A one-dimensional mixture of two Bose gases and one Fermi gas with contact repulsion

Spinless particles fill an infinite line, with ħ = 1, total density 1 and pair potentials λc δ(x − x′). We bound the ground-state energy per particle, E, at λ = 0.05, 0.1, 1 and 5.

Species | Density | Mass | c with A | c with B | c with C
A (boson) | 0.7 | 1 | 4 | 3 | 1
B (boson) | 0.1 | 1 | 3 | 8 | 1
C (fermion) | 0.2 | 1 | 1 | 1 | –

Bounds on E and e(γ) are rounded outwards (lower ones down, upper ones up). Gaps come from the printed numbers.

A Lieb–Liniger gas of density n, inverse mass μ and coupling g has the energy density μn³e(γ)/2, with γ = g/(μn). Here e rises from γ at weak coupling to π²/3, and is enclosed from its integral equation, at the unrounded γ. The lowest state of any symmetry is bosonic, so this is a lower bound for any set of species that share μ and g. Split H into such pieces, where the μ's of those that hold a species add to at most its 1/mass, and the g's of those that hold a pair to at most its λc. The pieces' energies add to a lower bound. Like fermions never meet, so their coupling counts as ∞.

λ | Piece | n | μ | g | γ | e(γ) ≥ | Energy
0.05 | ABC | 1 | 0.15 | 0.05 | 0.333 | 0.25880 | 0.019410
0.05 | AB | 0.8 | 0.58 | 0.1 | 0.216 | 0.17605 | 0.026140
0.05 | A | 0.7 | 0.27 | 0.05 | 0.265 | 0.21131 | 0.009785
0.05 | B | 0.1 | 0.27 | 0.25 | 9.26 | 2.2555 | 0.000304
0.05 | C | 0.2 | 0.85 | ∞ | ∞ | 3.2898 | 0.011185
So E ≥ 0.06682.
0.1 | ABC | 1 | 0.21 | 0.1 | 0.476 | 0.3512 | 0.03688
0.1 | AB | 0.8 | 0.55 | 0.2 | 0.455 | 0.3377 | 0.04755
0.1 | A | 0.7 | 0.24 | 0.1 | 0.595 | 0.4230 | 0.01741
0.1 | B | 0.1 | 0.24 | 0.5 | 20.8 | 2.743 | 0.00033
0.1 | C | 0.2 | 0.79 | ∞ | ∞ | 3.289 | 0.01039
So E ≥ 0.1125.
1 | ABC | 1 | 0.35 | 1 | 2.86 | 1.313 | 0.2298
1 | AB | 0.8 | 0.48 | 2 | 5.21 | 1.802 | 0.2214
1 | A | 0.7 | 0.17 | 1 | 8.40 | 2.183 | 0.0636
1 | B | 0.1 | 0.17 | 5 | 294 | 3.245 | 0.0003
1 | C | 0.2 | 0.65 | ∞ | ∞ | 3.289 | 0.0086
So E ≥ 0.523.
5 | ABC | 1 | 0.63 | 5 | 7.94 | 2.140 | 0.674
5 | AB | 0.8 | 0.37 | 10 | 33.8 | 2.933 | 0.278
5 | C | 0.2 | 0.37 | ∞ | ∞ | 3.289 | 0.005
So E ≥ 0.95. Unused coupling: AA 5, BB 25.

From above, a group of species shares one Lieb–Liniger wavefunction, with μ averaged over its particles and g over its pairs. Groups that overlap are independent, and add the mean field λc n n′ for each two of their species. Separate domains divide the line; n is then the density inside one, and its energy is weighted by its share.

λ | Group | Domain (share) | n | μ | g | γ | e(γ) ≤ | Energy
0.05 | AB | 1 (1) | 0.8 | 1 | 0.1921875 | 0.240 | 0.193986 | 0.0496604
0.05 | C | 1 (1) | 0.2 | 1 | ∞ | ∞ | 3.28987 | 0.0131595
Mean field adds 0.0080000, so E ≤ 0.07082.
0.1 | AB | 1 (1) | 0.8 | 1 | 0.384375 | 0.480 | 0.3540 | 0.09062
0.1 | C | 1 (1) | 0.2 | 1 | ∞ | ∞ | 3.290 | 0.01316
Mean field adds 0.01600, so E ≤ 0.1198.
1 | AB | 1 (1) | 0.8 | 1 | 123/32 | 4.80 | 1.736 | 0.4444
1 | C | 1 (1) | 0.2 | 1 | ∞ | ∞ | 3.290 | 0.0132
Mean field adds 0.1600, so E ≤ 0.618.
5 | AB | 1 (0.78) | 40/39 | 1 | 615/32 | 18.7 | 2.693 | 1.133
5 | C | 2 (0.22) | 10/11 | 1 | ∞ | ∞ | 3.290 | 0.272
So E ≤ 1.41.

Method | λ = 0.05 | λ = 0.1 | λ = 1 | λ = 5
E ≥, pieces of one species (0.03 s per λ) | 0.05273 | 0.0843 | 0.336 | 0.50
E ≥, pieces of up to two species (0.06 s) | 0.06633 | 0.1115 | 0.507 | 0.83
E ≥, pieces of up to three species (0.07 s) | 0.06682 | 0.1125 | 0.523 | 0.95
E ≤, all independent | 0.07124 | 0.1214 | 0.707 | 2.36
E ≤, one group | 1.64494 | 1.6450 | 1.645 | 1.65
E ≤, all apart | 0.17211 | 0.2638 | 0.934 | 1.43
E ≤, best grouping | 0.07082 | 0.1198 | 0.618 | 1.41
best gap/upper bound | 5.6% | 6.1% | 15% | 33%